Weighted clusters for the spin-1/2 Heisenberg model on the simplex-decorated martini lattice, J = (0.5, 1, 0.6, 0.8, 0.5)

Spins 1/2 sit on the infinite martini lattice with every site replaced by a fully connected group of sites, one for each of its bonds. Its 2D cell has twelve sites (A1 to A3, B1 to B6, C1 to C3), and C2(0,−1) is C2 shifted by (0,−1) cells. Each cell's 18 bonds form five symmetry classes:
class 1, J₁ = 0.5: A1–B1, A1–B3, A2–B2, A2–B4, A3–B5, A3–B6 (making three-site paths)
class 2, J₂ = 1: B1–B3, B2–B4, B5–B6 (making dimers)
class 3, J₃ = 0.6: C1–C2, C1–C3, C2–C3 (making triangles)
class 4, J₄ = 0.8: B1–B2, B3–B5, B4–B6 (making dimers)
class 5, J₅ = 0.5: A1–C2(0,−1), A2–C1, A3–C3(−1,0) (making dimers)
H = Σ J Sᵢ·Sⱼ counts each bond once, with ħ = 1. Bound the ground-state energy per site, e.

Bounds are rounded outwards (lower ones down, upper ones up). Gaps and percentages come from the printed numbers.

Let c₁, c₂, c₃, c₄, c₅ be the means of ⟨S·S⟩ over each class. Then e = 0.25 c₁ + 0.25 c₂ + 0.15 c₃ + 0.2 c₄ + 0.125 c₅. Adding angular momenta shows c₂ + c₄ ≥ −1 on a two-arm star (B1, B2, B3), c₃ + c₅ ≥ −1 on a two-arm star (C1, A2, C2), c₁ + c₂ + c₄ ≥ −5/4 on a three-arm star (B1, A1, B2, B3), 2c₃ + c₅ ≥ −5/4 on a three-arm star (C1, A2, C2, C3) and 2c₁ + c₂ ≥ −3/4 on a triangle (A1, B1, B3). Multiplying by 0.05, 0.1, 0.15, 0.025 and 0.05 and summing gives e ≥ −0.4063.

Any state bounds e from above. These repeat a unit along the given cell vectors, perhaps with commuting or disjoint gates on top, so that interval arithmetic can evaluate them on the infinite lattice.
optimized unit | repeated by | e ≤
twelve unentangled spins | (1,0) (0,1) | −0.1703
twelve spins with 18 commuting gates exp(−iθSᶻSᶻ), one a bond, in local axes | (1,0) (0,1) | −0.2836
one 12-site cluster | (1,0) (0,1) | −0.2967
two 12-site clusters joined by four 4-site gates | (1,0) (1,−2) | −0.3164

For Anderson's cluster bound, spread one cell's total couplings, 3 for c₁, 3 for c₂, 1.8 for c₃, 2.4 for c₄ and 1.5 for c₅, over the matching terms in a cluster, to make an operator W. Averaged over its symmetry copies, ⟨W⟩ = 12e in the ground state, so e ≥ λ/12 for its lowest eigenvalue λ. The weights can be tuned, and other terms added with weights that cancel over equivalent places, since neither changes that average. These are four of 34 clusters tried with tuned weights, each the best trade-off of bound and simplicity in its size range, except IV, picked as a weaker contrast:
I, A1 with its three neighbours and four further sites: A1, C2(0,−1), B1, B3, C1(0,−1), C3(0,−1), B2, B5
II, B1 with its three neighbours and six further sites: B1, B3, A1, B2, B4, A2, B5, C2(0,−1), C3(0,−1), C1(0,−1)
III, A1 with its three neighbours and eight further sites: A1, C2(0,−1), B1, B3, C1(0,−1), C3(0,−1), B2, B5, B4, B6, A2, A3
IV, a class-3 bond with its three neighbours and eight further sites: C1, C2, C3, A2, A1(0,1), B4, B3(0,1), B2, B1(0,1), B1, B2(0,1), B3, B4(0,1)

The table has certified lower bounds on e, with the number of free weights in brackets. The gap is from a row's best bound to the best trial state's energy, relative to that energy's magnitude, 0.3164.
cluster | sites | bonds by class | equal weights | tuned weights | added pair terms | added four-site terms | gap | seconds
I | 8 | 2+1+3+2+1 | −0.3632 | −0.3406 (1) | none free | none free | 7.6% | 0.1
II | 10 | 4+2+3+2+1 | −0.3637 | −0.3267 (7) | −0.3265 (22) | not run | 3.2% | 0.2
III | 12 | 6+3+3+3+1 | −0.3506 | −0.3262 (5) | −0.3262 (13) | not run | 3.1% | 0.5
IV | 13 | 4+4+3+2+2 | −0.3464 | −0.3407 (3) | −0.3405 (8) | not run | 7.6% | 1
On III, tuned weights close 71% of the gap from −0.3506 and added pair terms none. The 12 sites of III beat the 13 of IV by 0.0143.

Number the sites of II from 1 to 10. Each row's terms share its weight evenly.
for | terms | equal weight | mean in a ground state of that W | tuned weight
c₁ | 1–3 | 0.75 | −0.059 | 1.15
c₁ | 2–3 | 0.75 | −0.044 | 1.19
c₁ | 4–6 | 0.75 | 0.233 | 0.42
c₁ | 5–6 | 0.75 | −0.538 | 0.24
c₂ | 1–2 | 1.5 | −0.367 | 2.1
c₂ | 4–5 | 1.5 | −0.443 | 0.9
c₃ | 8–9 | 0.6 | 0.000 | 0.78
c₃ | 8–10 | 0.6 | 0.000 | 0.78
c₃ | 9–10 | 0.6 | −0.750 | 0.24
c₄ | 1–4 | 1.2 | −0.484 | 1.59
c₄ | 2–7 | 1.2 | −0.589 | 0.81
c₅ | 3–8 | 1.5 | −0.737 | 1.5
Equal weights let c₁ be −0.538 on 5–6 but 0.233 on the equivalent 4–6. Tuning gives these two terms the weights 0.24 and 0.42, and both means become −0.051 in a mixture of the tuned W's lowest states. For total Sᶻ = 0, 1, 2, 3, 4, W's lowest levels are −3.9215, −3.9215, −3.9120, −2.7731, −0.6031, and no other sector goes below the least of them. With these rounded weights, interval Cholesky factorization proves W ≥ −3.9216, so e ≥ −0.3268. The table's −0.3267 comes from a separate certificate, with the weights tuned to seven decimals.

That optimum still tells apart operators that the lattice makes equivalent. Added terms equalize the set below, the best of up to four tried, using one of the 15 further free weights.
added terms | mean beforehand | weight
S·S on 1–9 | −0.034 | −0.0487
S·S on 2–10 | 0.004 | 0.0487
The twelve earlier weights are now 1.1926, 1.1515, 0.4193, 0.2366, 2.0965, 0.9035, 0.7879, 0.7715, 0.2406, 1.5786, 0.8214, 1.5. With this rounding, W ≥ −3.9193, so e ≥ −0.3267, a gain of 0.0001. The table's −0.3265 comes from a separate certificate, with all 22 free weights tuned to seven decimals.

The best lower bound is the table's entry for III with tuned weights, whose certificate isn't printed. So −0.3262 ≤ e ≤ −0.3164, which is 0.1461 to 0.1559 below the unentangled state's −0.1703. Diagonalizing 12 sites with periods (1,0) (0,1) gives an uncertified −0.3261.
uncertified mean | optimum of cluster III | best trial state | difference × coefficient in e
c₁ | −0.0470 | −0.0308 | 0.0041
c₂ | −0.5161 | −0.5385 | −0.0056
c₃ | −0.1736 | −0.0983 | 0.0113
c₄ | −0.3919 | −0.3760 | 0.0032
c₅ | −0.6474 | −0.6734 | −0.0033
The last column adds up to 0.0097, which differs from cluster III's gap of 0.0098 owing to rounding.

Retuning cluster III, without added terms, at other values of J₃ gives these bounds, beside some of its uncertified means:
J₃ | e ≥ | c₃
0 | −0.3111 | 0.00
0.2 | −0.3130 | −0.08
0.4 | −0.3184 | −0.14
0.8 | −0.3355 | −0.20
1 | −0.3457 | −0.21
1.4 | −0.3678 | −0.23
Used as a trial state at another J₃, the original ground state has energy e + (0.25 c₃)(J₃ − 0.6), which can't be below that row's bound. Since e ≤ −0.3164, J₃ = 1.4 gives c₃ ≥ (−0.3678 + 0.3164)/0.2 ≥ −0.257 and J₃ = 0 gives c₃ ≤ (−0.3111 + 0.3164)/(−0.15) ≤ −0.035.